A ladder of bounds on the lowest ¹A₁g, ³Eu and ¹Eu levels of BeH₄⁶⁺ (centred square, R = 0.8 bohr)

Two electrons move in the continuum around fixed nuclei: H(1), H(2), H(3) and H(4) go round a square, at a distance R from Be at its centre, where R = 0.8. In atomic units Ĥ = h₁ + h₂ + 1/r₁₂, with h = −∇²/2 − 4/r_Be − 1/r_H(1) − 1/r_H(2) − 1/r_H(3) − 1/r_H(4). Energies omit the nuclear repulsion, 4·4/0.8 + 4·1/1.131 + 2·1/1.6 ≈ 24.79. The point group is D4h, with Be at (0, 0, 0) and H(1) at (0.80, 0, 0) and the others placed by symmetry. In each of the sectors ¹A₁g (totally symmetric), ³Eu (transforming like x) and ¹Eu, the levels are E₀ ≤ E₁ ≤ …, with each multiplet counted once. Enclose E₀.

Bounds are rounded outwards (lower ones and ρ down, upper ones up). Percentage gaps come from the printed numbers.

The simplest bound unites the centres. With the hydrogen-like g_A = −∇²/2 − 8/r_A, h = (1/2)g_Be + (1/8)g_H(1) + (1/8)g_H(2) + (1/8)g_H(3) + (1/8)g_H(4), so dropping the repulsion and filling each g's shells gives at least −64 for singlets (1s²) and −40 for triplets (1s 2s). The states of h below −2.5 are counted by the eigenvalues above 1 of its Birman–Schwinger kernel. Expanding that in 1425 Sturmians, with a bound on the rest, shows that eigenvalue number 15 is at most 0.919, so there are only 14: 4×a₁g + 2×eu + 2×a₂u + b₁g + b₂g + eg. Gaussian orbitals |i⟩ approximate those, and b₁g + 3×eu + b₂g + 3×a₁g + 2×a₂u + eg more, marked °, allow for correlation. Bounds on their residuals prove h ≥ Σ eᵢ|i⟩⟨i| − 2.5(1 − P), where P projects on all 29. These are the main ones used below, with their radius about the centre of charge, their mean inverse distance from each kind of centre (which shows where they sit) and their e:

orbital | √⟨r²⟩ | ⟨1/r_Be⟩ | ⟨1/r_H(1)⟩ | e
1a₁g | 0.424 | 4.03 | 1.25 | −12.987
1eu | 0.932 | 1.37 | 1.20 | −6.344
2a₁g | 1.16 | 1.53 | 1.00 | −5.511
3a₁g | 1.6 | 0.78 | 0.72 | −3.270
2eu | 2.0 | 0.72 | 0.63 | −3.022
4a₁g | 2.3 | 0.73 | 0.55 | −2.755
3eu° | 1.3 | 1.00 | 1.01 | −1.565
4eu° | 1.6 | 1.18 | 1.06 | −1.065

¹A₁g has 7·8/2 (a₁g⊗a₁g) + 5·6/2 (eu⊗eu) + 4·5/2 (a₂u⊗a₂u) + 2·3/2 (b₁g⊗b₁g) + 2·3/2 (b₂g⊗b₂g) + 2·3/2 (eg⊗eg) = 62 configurations. ³Eu has 7·5 (a₁g⊗eu) + 5·2 (eu⊗b₁g) + 5·2 (eu⊗b₂g) + 4·2 (a₂u⊗eg) = 63 configurations. ¹Eu has 7·5 (a₁g⊗eu) + 5·2 (eu⊗b₁g) + 5·2 (eu⊗b₂g) + 4·2 (a₂u⊗eg) = 63 configurations. Without repulsion a configuration has its bare energy, the sum of its e. A state with an electron outside P is only known to lie above −12.987 − 2.5 = −15.487, a ceiling on every bound from these orbitals. Bazley's projection restores part of the repulsion: by Cauchy–Schwarz, 1/r₁₂ is at least the operator that is (Q r₁₂ Q)⁻¹ on a set Q of configurations and 0 elsewhere, so that replacement lowers every level.

Alone in Q, a configuration is lifted by 1/⟨r₁₂⟩, which is less than its true ⟨1/r₁₂⟩, while the others stay at their bare energies. The lowest few are:

sector | configuration | bare | ⟨r₁₂⟩ | bare + 1/⟨r₁₂⟩ | ⟨1/r₁₂⟩
¹A₁g | (1a₁g)² | −12.987 − 12.987 = −25.974 | 0.5381 | −24.12 | 2.53
¹A₁g | 1a₁g 2a₁g | −12.987 − 5.511 = −18.498 | 1.120 | −17.61 | 1.35
¹A₁g | 1a₁g 3a₁g | −12.987 − 3.270 = −16.257 | 1.518 | −15.60 | 0.784
¹A₁g | 1a₁g 4a₁g | −12.987 − 2.755 = −15.742 | 2.187 | −15.28 | 0.663
³Eu | 1a₁g 1eu | −12.987 − 6.344 = −19.331 | 1.005 | −18.34 | 1.16
³Eu | 1a₁g 2eu | −12.987 − 3.022 = −16.009 | 1.920 | −15.49 | 0.650
³Eu | 1a₁g 3eu° | −12.987 − 1.565 = −14.552 | 1.243 | −13.75 | 0.968
³Eu | 1a₁g 4eu° | −12.987 − 1.065 = −14.052 | 1.400 | −13.34 | 1.01
¹Eu | 1a₁g 1eu | −12.987 − 6.344 = −19.331 | 0.8901 | −18.21 | 1.45
¹Eu | 1a₁g 2eu | −12.987 − 3.022 = −16.009 | 1.903 | −15.48 | 0.729
¹Eu | 1a₁g 3eu° | −12.987 − 1.565 = −14.552 | 1.238 | −13.74 | 1.00
¹Eu | 1a₁g 4eu° | −12.987 − 1.065 = −14.052 | 1.381 | −13.33 | 1.17

With Q made of all configurations of the lowest orbitals (41 s in all), each sector's first two levels are bounded as follows:

orbitals | size of Q in ¹A₁g | E₀ ≥ | E₁ ≥ | size of Q in ³Eu | E₀ ≥ | E₁ ≥ | size of Q in ¹Eu | E₀ ≥ | E₁ ≥
1 | 1 | −24.116 | −18.498 | 0 | −19.331 | −16.009 | 0 | −19.331 | −16.009
3 | 2 | −24.098 | −18.498 | 1 | −18.337 | −16.009 | 1 | −18.208 | −16.009
4 | 4 | −24.006 | −17.515 | 2 | −18.318 | −16.009 | 2 | −18.208 | −16.009
5 | 5 | −24.002 | −17.511 | 2 | −18.318 | −16.009 | 2 | −18.208 | −16.009
7 | 7 | −24.001 | −17.510 | 4 | −18.314 | −16.009 | 4 | −18.196 | −16.009
14 | 19 | −23.971 | −17.463 | 14 | −18.283 | ceiling | 14 | −18.150 | ceiling
20 | 34 | −23.958 | −17.452 | 30 | −18.272 | ceiling | 30 | −18.122 | ceiling
29 | 62 | −23.752 | −17.300 | 63 | −18.216 | ceiling | 63 | −18.030 | ceiling

For a normalized ψ of K symmetrized correlated Gaussians, λ = ⟨Ĥ⟩ is an upper bound and r = (Ĥ − λ)ψ is the residual. If λ < ρ ≤ E₁, then (Ĥ − E₀)(Ĥ − ρ) ≥ 0, which gives Temple's E₀ ≥ λ − ‖r‖²/(ρ − λ). Even with half its kinetic energy, h is certified to stay above −22. So with T the electrons' kinetic energy and any s > 0, Ĥ + c ≥ (T + s)/2 for c = 44 + s/2. Dividing the product by Ĥ + c discounts the residual's short wavelengths, and gives the weighted bound E₀ ≥ λ − μ(ρ + c)/(ρ − λ) for a certified μ ≥ 2⟨r|(T + s)⁻¹|r⟩. Both norms are rounded up far enough to cover the rounding of λ.

¹A₁g has ρ = −17.3, s = 10 and c = 49:

K | λ | ‖r‖² | μ | Temple's bound | weighted bound | seconds
1 | −22.200 | 139 | 2.53 | −50.6 | −38.568 | 0.2
2 | −23.267 | 121 | 0.698 | −43.6 | −26.976 | 0.4
4 | −23.507 | 74.7 | 0.185 | −35.6 | −24.452 | 0.8
8 | −23.575 | 40.0 | 0.0380 | −29.95 | −23.767 | 1.7
16 | −23.5885 | 17.3 | 0.00521 | −26.34 | −23.6148 | 4.6
32 | −23.59029 | 7.11 | 0.000520 | −24.73 | −23.59292 | 12
64 | −23.590487 | 2.13 | 2.89×10⁻⁵ | −23.930 | −23.590633 | 38

In the last row ρ − λ = 6.290487, so the weighted bound subtracts 2.89×10⁻⁵·31.7/6.290487 ≤ 0.000146.

³Eu has ρ = −15.487, s = 10 and c = 49:

K | λ | ‖r‖² | μ | Temple's bound | weighted bound | seconds
2 | −17.876 | 72.0 | 0.562 | −48.1 | −25.760 | 0.2
4 | −18.102 | 48.8 | 0.181 | −36.8 | −20.422 | 0.5
8 | −18.174 | 26.4 | 0.0494 | −28.00 | −18.791 | 1.1
16 | −18.195 | 14.4 | 0.0106 | −23.52 | −18.327 | 2.4
32 | −18.1991 | 6.50 | 0.00168 | −20.60 | −18.2199 | 5.9
64 | −18.19980 | 2.39 | 0.000179 | −19.081 | −18.20202 | 20
128 | −18.199865 | 1.40 | 2.43×10⁻⁵ | −18.716 | −18.200166 | 68

In the last row ρ − λ = 2.712865, so the weighted bound subtracts 2.43×10⁻⁵·33.513/2.712865 ≤ 0.000301.

¹Eu has ρ = −15.487, s = 10 and c = 49:

K | λ | ‖r‖² | μ | Temple's bound | weighted bound | seconds
2 | −17.654 | 75.1 | 0.572 | −52.4 | −26.501 | 0.2
4 | −17.882 | 50.5 | 0.182 | −39.0 | −20.429 | 0.4
8 | −17.950 | 27.7 | 0.0554 | −29.2 | −18.704 | 1
16 | −17.972 | 16.2 | 0.0133 | −24.50 | −18.152 | 2.4
32 | −17.9773 | 6.29 | 0.00193 | −20.51 | −18.0033 | 6.2
64 | −17.97803 | 2.49 | 0.000243 | −18.978 | −17.98130 | 21
128 | −17.978119 | 1.43 | 2.71×10⁻⁵ | −18.553 | −17.978484 | 76

In the last row ρ − λ = 2.491119, so the weighted bound subtracts 2.71×10⁻⁵·33.513/2.491119 ≤ 0.000365.

Here are the lower bounds together. In brackets is each one's gap to the best upper bound, relative to the ionization energy (the ion's ground energy, from a separate trial function, less this level's upper bound: −12.986 + 23.590 = 10.604 for ¹A₁g, −12.986 + 18.199 = 5.213 for ³Eu, −12.986 + 17.978 = 4.992 for ¹Eu).

method | ¹A₁g | ³Eu | ¹Eu
united centres | −64 (381%) | −40 (418%) | −64 (922%)
bare | −25.974 (22%) | −19.331 (22%) | −19.331 (27%)
Bazley, one configuration | −24.116 (5.0%) | −18.337 (2.6%) | −18.208 (4.6%)
Bazley, 29 orbitals | −23.752 (1.5%) | −18.216 (0.31%) | −18.030 (1.0%)
Temple | −23.930 (3.2%) | −18.716 (9.9%) | −18.553 (12%)
weighted | −23.590633 (0.0014%) | −18.200166 (0.0058%) | −17.978484 (0.0073%)
E₀ ∈ | [−23.590633, −23.590487] | [−18.200166, −18.199865] | [−17.978484, −17.978119]

³Eu − ¹A₁g is in [5.390321, 5.390768], and the first row whose bound on ³Eu proves that order is "bare". ¹Eu − ¹A₁g is in [5.612003, 5.612514], and the first row whose bound on ¹Eu proves that order is "bare". Adding at least 24.785 for the centres puts ¹A₁g above 1.194, at least 14.791 above separated ground-state Be²⁺ + H⁺ + H⁺ + H⁺ + H⁺ (at most −(4 − 5/16)² ≤ −13.597, by a screened 1s² trial function). Adding at least 24.785 for the centres puts ³Eu above 6.584, at least 15.084 above separated ground-state Be³⁺ + H + H⁺ + H⁺ + H⁺ (−8 − 1/2 = −8.5). The lowest triplet is ³Eu, as the same methods give ³A₁g ≥ −17.541, ³A₂u ≥ −17.413, ³B₁g ≥ −16.083 and at least −15.692 in every other sector. The last trial functions have these means, which are not bounds (Σ runs over the electrons, and equivalent centres are averaged):

state | kinetic energy | r₁₂ | 1/r₁₂ | Σ1/r_Be | Σ1/r_H(1)
¹A₁g | 14.083 | 0.599 | 2.239 | 7.479 | 2.499
³Eu | 11.310 | 1.07 | 1.094 | 5.239 | 2.412
¹Eu | 11.346 | 1.00 | 1.260 | 5.261 | 2.385